NH⁷⁺ at a bond length of 2.5, lowest δ state: a two-sided bound from Temple's inequality, and the terms that raise the lower bound

An electron moves around two fixed nuclei on the z axis: A, of charge 7, at z = −1.25, and B, of charge 1, at z = 1.25. Its distances are a from A and b from B. E is the lowest level with angular momentum 2 about the z axis. In atomic units, without the constant Coulomb energy between A and B,
  H = −∇²/2 + V, with V = −7/a − 1/b.
The task is to bound E from both sides, without a basis set. Proved bounds are rounded outwards at each step, starting from unrounded values. The window and the final percentages come from the printed energies, and a number after “at most” is rounded up.

The configurations are |a − b| ≤ 2.5 ≤ a + b. Let c = (a² + b² − 6.25)/(2ab), the cosine of the angle between the directions to A and B. The lowest state is unique and has no nodes beyond those that its symmetry forces, so it is χ times a function of a and b, where χ = (x + iy)². As ∇²χ = 0, ∇²(χf) = χΔf, where Δf = ∇²f + 2∇χ·∇f/χ. Then
  |∇a|² = 1, |∇b|² = 1, ∇a·∇b = c, Δa = 6/a, Δb = 6/b.

Let E₁ be the next level among states of this form, or the start of their continuum if there is none. On these states (H − E)(H − E₁) ≥ 0, as no level lies between. For a trial state with mean ⟨H⟩ < E₁ and variance σ² = ⟨H²⟩ − ⟨H⟩², that gives
  ⟨H⟩ − σ²/(E₁ − ⟨H⟩) ≤ E ≤ ⟨H⟩ (Temple's inequality).
E₁ may be replaced by a proved lower bound that is still above ⟨H⟩, but not by a variational estimate, which is too high. So first bound E₁ from below.

Give the nuclei shares κ₁ and κ₂ of the kinetic energy, with κ₁ + κ₂ = 1. The two parts are hydrogen-like, with levels −49/(2κ₁n²) and −1/(2κ₂n²) for n ≥ 3. At the best split, these add up to −(7/n₁ + 1/n₂)²/2. By Weyl's inequality, n₁ = n₂ = 3 bounds the lowest level, and n₁ = 4, n₂ = 3 the second. This proves E₁ ≥ −625/288 ≥ −2.18.

That argument ignores how much the two nuclei's lowest orbitals overlap. The Birman–Schwinger principle uses it. Let T = (k² − ∇²)/2. The eigenvalues of T⁻¹(1/a) are 1/(kn) for n ≥ 3, and the largest belongs to the Sturmian χ exp(−ka). So in the inner product ⟨f|T|g⟩,
  kT⁻¹(7/a + 1/b) ≤ 2 + (7Π₁ + Π₂)/12,
where Π₁ and Π₂ project on the two nuclei's Sturmians. Their overlap is O = (1 + w + 2w²/5 + w³/15) exp(−w), with w = 2.5k, so the second largest eigenvalue of 7Π₁ + Π₂ is Λ = 4 − √(9 + 7O²). At most one level lies below −k²/2 if 2 + Λ/12 ≤ k. Iterate, working from unrounded values and rounding k up:
  k | O | Λ | 2 + Λ/12
  2.09 | 0.1434 | 0.9761 | 2.0813
The condition holds at k = 2.09, which proves E₁ ≥ −2.19.

The better of these is E₁ ≥ −2.18. Now take ψ = χP exp(−S). For any function g,
  H(χg exp(−S)) = χ(Wg + ∇S·∇g − Δg/2) exp(−S), with W = V + ΔS/2 − |∇S|²/2.
The variance is the mean square of Hψ/ψ − ⟨H⟩, the deviation of the local energy. Each round shows how much of it lies in a few regions, but chooses its term by scanning a fixed list of 12 terms for P and 3 for S, with S limited to three terms in all. A constant in a denominator is tried at two values, and the better is used. Terms are ranked by the lower bound that they give. The best term, one of the next four, the one with the lowest ⟨H⟩ and a few drawn at random are shortlisted and optimized more thoroughly, and the best of them is kept. A large variational calculation, which is no part of the proof, is done first to set the regions and the constants, to measure gains and to judge when to stop.
The tables below are only computed. Those of the shortlists use unrounded values, and leave out near-ties with the best. For each state that is kept, P is optimized again after S is rounded, and ⟨H⟩ and σ² are enclosed by quadrature with rigorous error bounds.

Start with S = 2.33a + 0.07b and P = 1. The local energy is
  W = −0.01/a − 0.79/b − 2.7169 − 0.1631c,
so its mean and variance follow from those of its terms, which are shown rounded:
  term | mean | covariances with the terms so far
  1/a | 0.7869017 | 0.1226
  1/b | 0.36401388 | 0.00675, 0.006153
  c | 0.4386445 | −0.0432, −0.02183, 0.09745
Then ⟨H⟩ ≈ −3.0838829 and σ² ≤ 7.85×10⁻⁴. Temple's correction is at most 7.85×10⁻⁴/0.903 ≤ 8.70×10⁻⁴, which proves −3.084753 ≤ E ≤ −3.083882.

Round 1. Of four regions, which may overlap, those with the most variance are:
  region | probability | share of σ² | mean deviation there
  a < 0.8 | 9% | 10% | 0.006
  a > 2.5 | 5% | 17% | 0.014
  c < −0.1 | 7% | 29% | −0.002
With S = αa + βb, some shortlisted terms for P have these values of ∇S·∇g − Δg/2:
  g = (a + b)³: −9(a + b)²/a − 9(a + b)²/b − 6(1 + c)(a + b) + 3α(1 + c)(a + b)² + 3β(1 + c)(a + b)²
  g = (a − b)²: −6(a − b)/a + 6(a − b)/b + 2(c − 1) + 2α(1 − c)(a − b) + 2β(a − b)(c − 1)
  g = ab: −3a/b − 3b/a − c + αb + βa + αac + βbc
With all the parameters optimized again for each shortlisted term:
  term | its coefficient | ⟨H⟩ | σ² | lower bound
  (a − b)³ in S | 0.0025 | −3.0840993 | 3.83×10⁻⁴ | −3.084523
  (a + b)³ in P | −0.00019 | −3.0839932 | 6.27×10⁻⁴ | −3.084687
  (a − b)² in P | 0.014 | −3.0841781 | 1.88×10⁻⁴ | −3.084386
  ab in P | −0.015 | −3.0840754 | 4.03×10⁻⁴ | −3.084521
Keep (a − b)² in P. Rounded, S = 2.28a + 0.12b and P = 1 + 0.015(a − b)².
Then ⟨H⟩ ≈ −3.0841785 and σ² ≤ 1.90×10⁻⁴. Temple's correction is at most 1.90×10⁻⁴/0.904 ≤ 2.11×10⁻⁴, which proves −3.084390 ≤ E ≤ −3.084178.

Round 2. Of four regions, which may overlap, those with the most variance are:
  region | probability | share of σ² | mean deviation there
  a < 0.8 | 9% | 11% | 0.002
  a > 2.5 | 5% | 33% | 0.027
  c < −0.1 | 7% | 10% | 0.007
With S = αa + βb, some shortlisted terms for P have these values of ∇S·∇g − Δg/2:
  g = b: −3/b + β + αc
  g = 1/(a + b): 3/(a(a + b)²) + 3/(b(a + b)²) − α(1 + c)/(a + b)² − β(1 + c)/(a + b)² − 2(1 + c)/(a + b)³
  g = a: −3/a + α + βc
With all the parameters optimized again for each shortlisted term:
  term | its coefficient | ⟨H⟩ | σ² | lower bound
  (a − b)/(a + b) in P | 0.046 | −3.08420991 | 1.27×10⁻⁴ | −3.0843502
  b in P | −0.098 | −3.08425010 | 8.61×10⁻⁵ | −3.0843453
  1/(a + b) in P | −0.17 | −3.08426423 | 3.51×10⁻⁵ | −3.0843031
  a in P | 0.18 | −3.08423924 | 8.39×10⁻⁵ | −3.0843321
Keep 1/(a + b) in P. Rounded, S = 2.294a + 0.135b and P = 1 + 0.014(a − b)² − 0.17/(a + b).
Then ⟨H⟩ ≈ −3.08426449 and σ² ≤ 3.51×10⁻⁵. Temple's correction is at most 3.51×10⁻⁵/0.904 ≤ 3.89×10⁻⁵, which proves −3.0843034 ≤ E ≤ −3.0842644.

Round 3. Of four regions, which may overlap, those with the most variance are:
  region | probability | share of σ² | mean deviation there
  b < 1 | under 0.5% | 21% | −0.15
  a > 2.5 | 5% | 38% | 0.007
  c < −0.1 | 7% | 19% | −0.001
With S = αa + βb, some shortlisted terms for P have these values of ∇S·∇g − Δg/2:
  g = 1/(5 + b): 3/(b(5 + b)²) − β/(5 + b)² − αc/(5 + b)² − 1/(5 + b)³
With all the parameters optimized again for each shortlisted term:
  term | its coefficient | ⟨H⟩ | σ² | lower bound
  a in P | −0.061 | −3.08426603 | 2.40×10⁻⁵ | −3.0842925
  1/(5 + b) in P | no gain (meaning under about 1% of what is left to gain)
  (a − b)³ in S | −0.0013 | −3.08426930 | 1.57×10⁻⁵ | −3.0842867
Keep (a − b)³ in S. Rounded, S = 2.289a + 0.14b − 0.0013(a − b)³ and P = 1 + 0.019(a − b)² − 0.17/(a + b).
Then ⟨H⟩ ≈ −3.08426947 and σ² ≤ 1.57×10⁻⁵. Temple's correction is at most 1.57×10⁻⁵/0.904 ≤ 1.74×10⁻⁵, which proves −3.0842869 ≤ E ≤ −3.0842694.

Round 4. Of four regions, which may overlap, those with the most variance are:
  region | probability | share of σ² | mean deviation there
  a < 0.8 | 9% | 11% | 0.0009
  a > 2.5 | 5% | 46% | 0.008
  c < −0.1 | 7% | 13% | −0.0013
With S = αa + βb + γ(a − b)³, some shortlisted terms for P have these values of ∇S·∇g − Δg/2:
  g = (a + b)³: −9(a + b)²/a − 9(a + b)²/b − 6(1 + c)(a + b) + 3α(1 + c)(a + b)² + 3β(1 + c)(a + b)²
  g = ab: −3a/b − 3b/a − c + αb + βa + 3γa(a − b)²(c − 1) + 3γb(1 − c)(a − b)² + αac + βbc
  g = b²: −7 + 2βb + 6γb(a − b)²(c − 1) + 2αbc
With all the parameters optimized again for each shortlisted term:
  term | its coefficient | ⟨H⟩ | σ² | lower bound
  (a + b)³ in P | −0.000089 | −3.08427452 | 6.19×10⁻⁶ | −3.0842814
  (a − b)/(a + b) in P | 0.0072 | −3.08426984 | 1.47×10⁻⁵ | −3.0842861
  ab in P | −0.0056 | −3.08427465 | 5.59×10⁻⁶ | −3.0842808
  b² in P | −0.0021 | −3.08426973 | 1.43×10⁻⁵ | −3.0842855
Keep ab in P. Rounded, S = 2.275a + 0.125b − 0.0013(a − b)³ and P = 1 + 0.0177(a − b)² − 0.11/(a + b) − 0.0054ab.
Then ⟨H⟩ ≈ −3.084274735 and σ² ≤ 5.53×10⁻⁶. Temple's correction is at most 5.53×10⁻⁶/0.904 ≤ 6.12×10⁻⁶, which proves −3.08428086 ≤ E ≤ −3.08427473.
The last table's best bound is within the search's tolerance of the large calculation's E, so stop here.

The window is 6.1×10⁻⁶ wide, at most 2.0×10⁻⁶ of the binding energy below the continuum for this symmetry at 0. The large variational calculation gives E ≈ −3.08427579 and E₁ ≤ −1.89 (computed). So 83% of the window lies below E, and a better bound on E₁ could cut Temple's correction by at most 25%.